Energy bounds for the spin-3/2 Heisenberg chain with bonds from the substitution A → ABAB, B → A

An infinite chain has spins Sₙ of length 3/2 (ħ = 1). A bond of type A adds 0.5 Sₙ·Sₙ₊₁ to H, and one of type B adds Sₙ·Sₙ₊₁. The letters are those of the infinite word that A → ABAB, B → A generates. Bound the ground-state energy per site, e.

Bounds are rounded outwards (lower ones down, upper ones up). Gaps come from the printed bounds.

The word begins ABABAABABAABABABABAABABA. The letter counts transform by [[2, 1], [2, 0]], with leading eigenvalue 1 + √3, so A and B have frequencies √3/3 and (3 − √3)/3. Counting longer words in the substituted ones gives theirs likewise. Share each term equally among the windows of three spins that hold it. H is the sum of the windows' operators, so e is at least the mean of their lowest levels.

bonds | frequency | operator | lowest level
AA | (−3 + 2√3)/3 | 0.25 S₁·S₂ + 0.25 S₂·S₃ | −1.5
AB | (3 − √3)/3 | 0.25 S₁·S₂ + 0.5 S₂·S₃ | −2.2953
BA | (3 − √3)/3 | 0.5 S₁·S₂ + 0.25 S₂·S₃ | −2.2953

So e ≥ −2.1723.

On four spins equal shares give −2.2114. Shares may depend on the word, if they still add up along the chain. These optimized and rounded ones do better:

bonds | frequency | operator | lowest level
AAB | (−3 + 2√3)/3 | 0.5 S₂·S₃ + 0.5 S₃·S₄ | −3
ABA | (3 − √3)/3 | 0 | 0
BAA | (−3 + 2√3)/3 | 0.5 S₁·S₂ + 0.5 S₂·S₃ | −3
BAB | 2 − √3 | 0.5 S₁·S₂ + 0.5 S₂·S₃ + 0.5 S₃·S₄ | −4.5906

So e ≥ −2.1583.

From above, cut the chain into blocks in symmetrized ground states, so that cut bonds average to zero. For example, open blocks have ground energies −1.875 for A, −3.750 for B, −6.286 for AAB, −6.000 for ABA and −8.037 for BAB. Optimized cuts give e ≤ −1.584 for blocks of up to 2 spins, −1.786 for 4, −1.886 for 6 and −1.932 for 8. With up to six, the main blocks are BABAB (34% of the spins), ABABA (29%) and BAAB (28%). After 7 substitutions A and B become blocks of 1552 and 568 spins that tile the chain with the frequencies of A and B. On them, matrix-product states of bond dimension 16 have energies of at most −3182.04 and −1164.40, so the mean energy over the mean length gives e ≤ −2.050.

In the optimized lower bounds below, each window may pass to the next any operator on their common spins, which can beat the shares printed above. A gap is the distance to −2.050, as a fraction of |e| ≈ 2.050.

spins | words | equal shares | gap | optimized | gap | time
3 | 3 | −2.1723 | 6.0% | −2.1723 | 6.0% | 0.2 s
4 | 4 | −2.2114 | 7.9% | −2.1583 | 5.3% | 0.5 s
5 | 5 | −2.125 | 3.7% | −2.100 | 2.4% | 2 s

Hence −2.100 ≤ e ≤ −2.050. The lower bound comes from the optimized windows of five spins in this table, by a separate certificate that is not printed.